Moments of a positive wave function for a sextic potential on the line

(a) A particle on the line has H = −d²/dx² + V with V = x⁶/4 + x⁴/2 − x² (ħ²/2m = 1). E₀ is its lowest energy. Enclose E₀ by the method of Handy and Bessis, with no trial state.
(b) As in (a), with V = x⁶/4 + x⁴/2 − 4x².

Bounds are rounded outwards (lower ones down, upper ones up). Gaps and percentages come from the rounded numbers as printed.

(a) The ground state has no node, so work among even states. By symmetry all formulas are written for x > 0.

The lowest eigenfunction ψ is positive, so μₙ = (x²ⁿ e^(−x⁴/8 − x²/4), ψ) are moments of a positive measure; set μ₀ = 1. Moving H onto the test function gives Eμₙ = (H(x²ⁿ e^(−x⁴/8 − x²/4)), ψ), which fixes each next moment.

Eμ₀ = μ₀/2 + μ₁/4 gives μ₁ = 4E − 2. Now μ₁ ≥ 0, that is E ≥ 0.5.

Eμ₁ = −2μ₀ + 5μ₁/2 + 9μ₂/4 gives μ₂ = (16E² − 48E + 28)/9. By Cauchy–Schwarz, μ₀μ₂ − μ₁² ≥ 0, that is −16E² + 12E − 1 ≥ 0. Its real zeros are near 0.0955 and 0.65451. It is negative for E ≥ 0.655, so E₀ < 0.655.

Eμ₂ = −12μ₁ + 9μ₂/2 + 17μ₃/4 gives μ₃ = (64E³ − 480E² + 2704E − 1368)/153. By Cauchy–Schwarz, μ₁μ₃ − μ₂² ≥ 0, that is −64E⁴ + 240E³ + 1612E² − 1632E + 353 ≥ 0. Its real zeros are near −4.07, 0.326, 0.604533 and 6.89. It is negative on [0.5, 0.6045], so E₀ > 0.6045.

Eμ₃ = −30μ₂ + 13μ₃/2 + 25μ₄/4 gives μ₄ = (256E⁴ − 3584E³ + 55936E² − 173696E + 92688)/3825. By Cauchy–Schwarz, μ₂μ₄ − μ₃² ≥ 0, that is −256E⁶ + 2752E⁵ + 30064E⁴ − 197824E³ − 172264E² + 208132E − 20829 ≥ 0. Its real zeros are near −9.44, −1.41, 0.112, 0.617660, 5.91 and 15.0. It is negative on [0.6177, 0.655], so E₀ < 0.6177.

So 0.6045 ≤ E₀ ≤ 0.6177, a gap of 1.3% of the zero-point energy (0.984). Numerically (uncertified) E₀ ≈ 0.61370. On the same scale the lower bounds 0.5000 and 0.6045 miss it by 12% and 0.93%, and the upper bounds 0.6550 and 0.6177 by 4.2% and 0.41%.

(b) Eμ₀ = μ₀/2 − 11μ₁/4 gives μ₁ = (2 − 4E)/11. Now μ₁ ≥ 0, that is E ≤ 0.5.

Eμ₁ = −2μ₀ + 5μ₁/2 − 3μ₂/4 gives μ₂ = (16E² − 48E − 68)/33. By Cauchy–Schwarz, μ₀μ₂ − μ₁² ≥ 0, that is 16E² − 60E − 95 ≥ 0. Its real zeros are near −1.1996 and 4.95. It is negative on [−1.19, 0.5], so E₀ < −1.19.

Eμ₂ = −12μ₁ + 9μ₂/2 + 5μ₃/4 gives μ₃ = (64E³ − 480E² + 16E + 1512)/165. By Cauchy–Schwarz, μ₁μ₃ − μ₂² ≥ 0, that is −64E⁴ + 432E³ − 116E² − 1584E − 439 ≥ 0. Its real zeros are near −1.45615, −0.290, 2.90 and 5.60. It is negative for E ≤ −1.457, so E₀ > −1.457.

Eμ₃ = −30μ₂ + 13μ₃/2 + 13μ₄/4 gives μ₄ = (256E⁴ − 3584E³ + 22144E² − 23168E − 80112)/2145. By Cauchy–Schwarz, μ₂μ₄ − μ₃² ≥ 0, that is −256E⁶ + 3520E⁵ − 3728E⁴ − 64576E³ + 81944E² + 206836E − 19389 ≥ 0. Its real zeros are near −3.60, −1.421851, 0.0907, 2.90, 5.44 and 10.3. It is negative on [−1.4218, −1.19], so E₀ < −1.4218.

So −1.4570 ≤ E₀ ≤ −1.4218, a gap of 1.3% of the zero-point energy (2.70). Numerically (uncertified) E₀ ≈ −1.42921. On the same scale the lower bound misses it by 1.0%, and the upper bounds 0.5000, −1.1900 and −1.4218 by 71%, 8.9% and 0.27%.